Certifying the spin gap of a C₁₂H₁₂ non-Kekulé diradical with one pentagon in the Hubbard model

The molecule is C₁₂H₁₂, with the SMILES [CH2]C([CH2])=CC1=CC(=C)C(C=C)=C1. Its 12 carbons, numbered in that order, have one π orbital each, and the 12 bonds are 1–2–3, 4–5–6–7–8, 9–10–11, 2–4, 5–12, 7–9 and 9–12. The Hamiltonian is H = −t Σ hᵢⱼ + U Σ nᵢ↑nᵢ↓, where hᵢⱼ = Σσ (c†ᵢσ cⱼσ + h.c.) hops along a bond. Here t = 1 and U = 1.5, so energies are in units of t.

For 12 π electrons in this finite lattice model, E(S) is the lowest energy with total spin S. Which spin lies lowest, and by how much?

Bounds are rounded outwards (lower ones down, upper ones up). Gaps and ratios come from the rounded numbers.

The Hückel levels are −2.3312, −1.8236, −1.3077, −1.0904, −0.4976, 0 (twice), 0.3394, 1.0356, 1.5574, 2.0467 and 2.0715, so 12 free electrons leave an open shell, with two in the two orbitals at 0. That level is spanned by |1⟩ − |3⟩ and |1⟩ − |4⟩ + |6⟩ − |8⟩. The odd ring on atoms 5, 6, 7, 9 and 12 puts the graph outside Lieb's theorem. The table has the first four of the seven possible spins.

S | multiplets | free electrons | E(S) ≤ (Lanczos vector)
0 | 226,512 | −14.10 | −10.329
1 | 382,239 | −14.10 | −10.434
2 | 196,625 | −13.26 | −9.890
3 | 44,044 | −11.14 | −8.278

The trial states suggest Δ = E(0) − E(1) ≈ 0.105, but a positive lower bound on Δ needs a lower bound on E(0) above −10.434. We minimize ⟨H⟩ over moments for which ⟨A†B⟩ is a positive semidefinite matrix, and verify the dual solution in interval arithmetic. The sector enters as ⟨A†Z⟩ = 0 for Z = Σnᵢ − 12 and the total Sᶻ − S and S⁺, which annihilate a multiplet's top state. Moments are averaged over the symmetry (1↔3). Rung 0 draws A and B from 1, cᵢσ, nᵢ, nᵢ↑nᵢ↓, cᵢ↑cᵢ↓ and the spins Sᵢ, and each later rung adds a family, all together with adjoints, spin-rotated images and i ↔ j.

rung | added | moments | seconds | E(0) ≥ | E(1) ≥ | Δ ≥ | Δ ≤
0 | – | 413 and 758 | 0.9 | −14.061 | −14.061 | −3.627 | 3.732
1 | nᵢ↓cᵢ↑ on the 12 atoms | 580 and 1092 | 1.4 | −10.992 | −10.828 | −0.558 | 0.499
2 | Sᶻᵢcⱼ↑ + S⁻ᵢcⱼ↓ on the 12 bonds | 1189 and 2353 | 9.0 | −10.659 | −10.595 | −0.225 | 0.266
3 | c†ⱼ↓cᵢ↑cᵢ↓ on the 12 bonds | 2126 and 4284 | 46 | −10.642 | −10.580 | −0.208 | 0.251

No rung proves Δ > 0: the last leaves 0.313 between the bounds on E(0), which is 3.0 times the expected gap. The differences of each rung's two lower bounds, −0.164, −0.064 and −0.062 from rung 1 on, are only estimates, and rungs 1, 2 and 3 have the sign opposite to the trial states'.

Fixing Sᶻ = 0 alone could never prove this order, since the triplet has such a component too. At rung 1 the bound with no condition on the spin is −10.992, against −10.992 for S = 0.

Some uncertified moments at rung 3, beside the symmetry-averaged trial states', are:

moment | S = 0, optimum | S = 0, trial | S = 1, optimum | S = 1, trial
⟨Sᶻ₁⟩ | 0.000 | 0.000 | 0.298 | 0.320
⟨Sᶻ₂⟩ | 0.000 | 0.000 | −0.048 | −0.061
⟨Sᶻ₄⟩ | 0.000 | 0.000 | 0.144 | 0.174
⟨Sᶻ₅⟩ | 0.000 | 0.000 | −0.022 | −0.042
⟨Sᶻ₆⟩ | 0.000 | 0.000 | 0.159 | 0.181
⟨Sᶻ₇⟩ | 0.000 | 0.000 | −0.022 | −0.035
⟨Sᶻ₈⟩ | 0.000 | 0.000 | 0.154 | 0.164
⟨Sᶻ₉⟩ | 0.000 | 0.000 | 0.005 | −0.015
⟨h₁₂⟩ | 1.163 | 1.242 | 1.166 | 1.177
⟨h₂₄⟩ | 0.960 | 0.763 | 0.962 | 0.933
⟨h₄₅⟩ | 1.184 | 1.356 | 1.162 | 1.186
⟨h₅₆⟩ | 1.077 | 0.896 | 1.084 | 1.122
⟨h₅,₁₂⟩ | 0.915 | 0.900 | 0.925 | 0.854
⟨h₆₇⟩ | 1.036 | 1.132 | 1.027 | 1.008
⟨h₇₈⟩ | 1.370 | 1.297 | 1.379 | 1.431
⟨h₇₉⟩ | 0.768 | 0.738 | 0.763 | 0.716
electrons per orbital at −0.4976 | 1.864 | 1.889 | 1.819 | 1.917
electrons per orbital at 0.0000 | 1.002 | 0.986 | 0.999 | 1.000
electrons per orbital at 0.3394 | 0.146 | 0.151 | 0.200 | 0.098
electrons per orbital at 1.0356 | 0.054 | 0.057 | 0.054 | 0.053

For other values of U the first rungs give these lower bounds on Δ.

U | E(1) ≤ | E(0) ≤ | difference | rung 1 | rung 2
1 | −11.542 | −11.454 | 0.088 | −0.351 | −0.141
2 | −9.439 | −9.325 | 0.114 | −0.758 | −0.307
4 | −6.492 | −6.382 | 0.110 | −1.289 | −0.511
8 | −3.718 | −3.646 | 0.072 | −1.346 | −0.472
16 | −1.937 | −1.898 | 0.039 | −0.911 | −0.271